Sum-rule bounds on the π polarizability of 1,3,4-oxadiazole

1,3,4-Oxadiazole, C₂H₂N₂O, is the planar ring O–CH–N–N–CH, numbered 1 to 5 in that order. The ring atoms lie on a circle in the yz plane, with z pointing from its centre to O1 and numbers increasing from +z towards +y, and outside bonds are radial. Its bonds, and their symmetric copies, are O1–C2 = 1.34, C2–N3 = 1.30, N3–N4 = 1.38 and C–H = 1.09 Å. Ĥ is the Coulomb Hamiltonian of 6 π electrons (30 more are frozen) in 5 orbitals: π₁² π₂² π₃² of Hartree–Fock (RHF) in cc-pVDZ, and the 2 virtual π combinations closest to the STO-3G space. Its rounded integrals define a finite-basis problem, not the continuum one. Energies are in Eh, with totals counted from E(RHF) = −260.625 Eh. The Fock levels are π₁ −0.695 (54% on O1), π₂ −0.484 (33% each on N3 and N4), π₃ −0.391 (31% each on C2 and C5), π₄ 0.220 (33% each on C2 and C5) and π₅ 0.281 (31% each on N3 and N4). Percentages are uncertified weights of orbitals on atoms and, below, of vectors in excitations i → a of the RHF determinant (only the largest are listed).

ψ is the lowest of 28 ¹A₁ states (in C₂v). An excited state n, at ω above it, has strength s = |⟨n|Z|ψ⟩|², where Z sums the electrons' coordinates. Bound α_zz = 2Σs/ω, and likewise α_yy, in atomic units, from the sums m_k = Σsωᵏ, which are expectation values in ψ, and a sharp floor under ω. Bounds are rounded outwards. Widths are taken from the printed bounds; other table entries, intermediate steps and diagnostics use unrounded values.

Z takes ψ into 27 excited ¹A₁ states, as 47% π₂ → π₄ and 45% π₃ → π₅. The lowest (34% π₂ → π₄) has ω ≥ Δ = 0.344. Both ψ and Δ come from an untimed diagonalization, and are then verified. The sums are m₀ = 3.18825, m₁ = 1.62703, m₂ = 0.848665 and m₃ = 0.456684. Putting every ω at Δ gives Unsöld's α_zz ≤ 2m₀/Δ = 6.3765/0.344 ≈ 18.6. The mean is a₁ = m₁/m₀ = 0.51032, so by convexity α_zz ≥ 6.3765/0.51032 ≈ 12.49. With the variance b₁² = m₂/m₀ − a₁² ≈ 0.00576, the worst case is a 2×2 matrix with elements a₁, b₁ and a* that has one level at Δ. That needs a* = 0.344 + 0.00576/(0.51032 − 0.344) ≈ 0.3786, so α_zz ≤ 6.3765/(0.51032 − 0.00576/0.3786) ≈ 12.88. From m₃ the true element is a₂ ≈ 0.7746, and 6.3765/(0.51032 − 0.00576/0.7746) ≈ 12.679 is a lower bound again. In general the sums through m_2k fix k Lanczos steps, and α_zz = 2m₀/(a₁ − b₁²/(a₂ − b₂²/…)). As the derivatives of 1/ω alternate in sign, this is too low when cut off after a_k (Gauss), and too high when closed by the a* that puts a pole at Δ (Radau):
k | a_k | b_k | a* | α_zz ≥ | ≤ | width/middle
1 | 0.5103 | 0.07589 | 0.3786 | 12.49 | 12.88 | 3.1%
2 | 0.7746 | 0.2168 | 0.4627 | 12.679 | 12.709 | 0.24%
3 | 1.041 | 0.3601 | 0.5682 | 12.6914 | 12.6951 | 0.029%

The 3 steps take 0.3 ms. At k = 2, Gauss puts the rounded strengths 2.976 at 0.490 and 0.212 at 0.795, and Radau 0.146 at 0.344, 2.947 at 0.506 and 0.095 at 0.898. The uncertified spectrum's main lines are 2.42 at 0.476 (45% π₂ → π₄), 0.542 at 0.574 (42% π₁ → π₄) and 0.170 at 0.669 (33% π₁ → π₄). Radau's pole at Δ gives 6.7% of its bound, but the real level only 0.013% of α_zz. The upper side has 54% of the unrounded slack. The oscillator strengths sum to 2m₁ = 3.25, against 6 active electrons.

Y takes ψ into 22 excited ¹B₂ states, as 63% π₃ → π₄, 26% π₂ → π₅ and 6.2% π₁ → π₅. The lowest (84% π₃ → π₄) has ω ≥ Δ = 0.400. Here m₀ = 2.021, so α_yy ≤ 4.042/0.400 ≈ 10.2, and then:
k | a_k | b_k | a* | α_yy ≥ | ≤ | width/middle
1 | 0.4791 | 0.09333 | 0.5102 | 8.43 | 8.75 | 3.7%
2 | 0.8193 | 0.3743 | 0.8533 | 8.628 | 8.678 | 0.58%
3 | 1.121 | 0.4219 | 1.065 | 8.6634 | 8.6711 | 0.089%

By each table's last row, the difference α_zz − α_yy lies in [4.0203, 4.0317], and its sign is settled at k = 1. At a frequency ν < 0.344, 2/ω becomes 1/(ω − ν) + 1/(ω + ν). At k = 3, the ν² coefficient of α_zz lies in [51.83, 52.11], and α_zz(ν) in:
ν | k = 1 | k = 2 | k = 3
0.1 | [12.99, 13.52] | [13.216, 13.263] | [13.2325, 13.2395]
0.21 | [15.0, 16.5] | [15.45, 15.65] | [15.496, 15.538]
0.31 | [19.8, 31.4] | [20.8, 23.5] | [21.06, 21.82]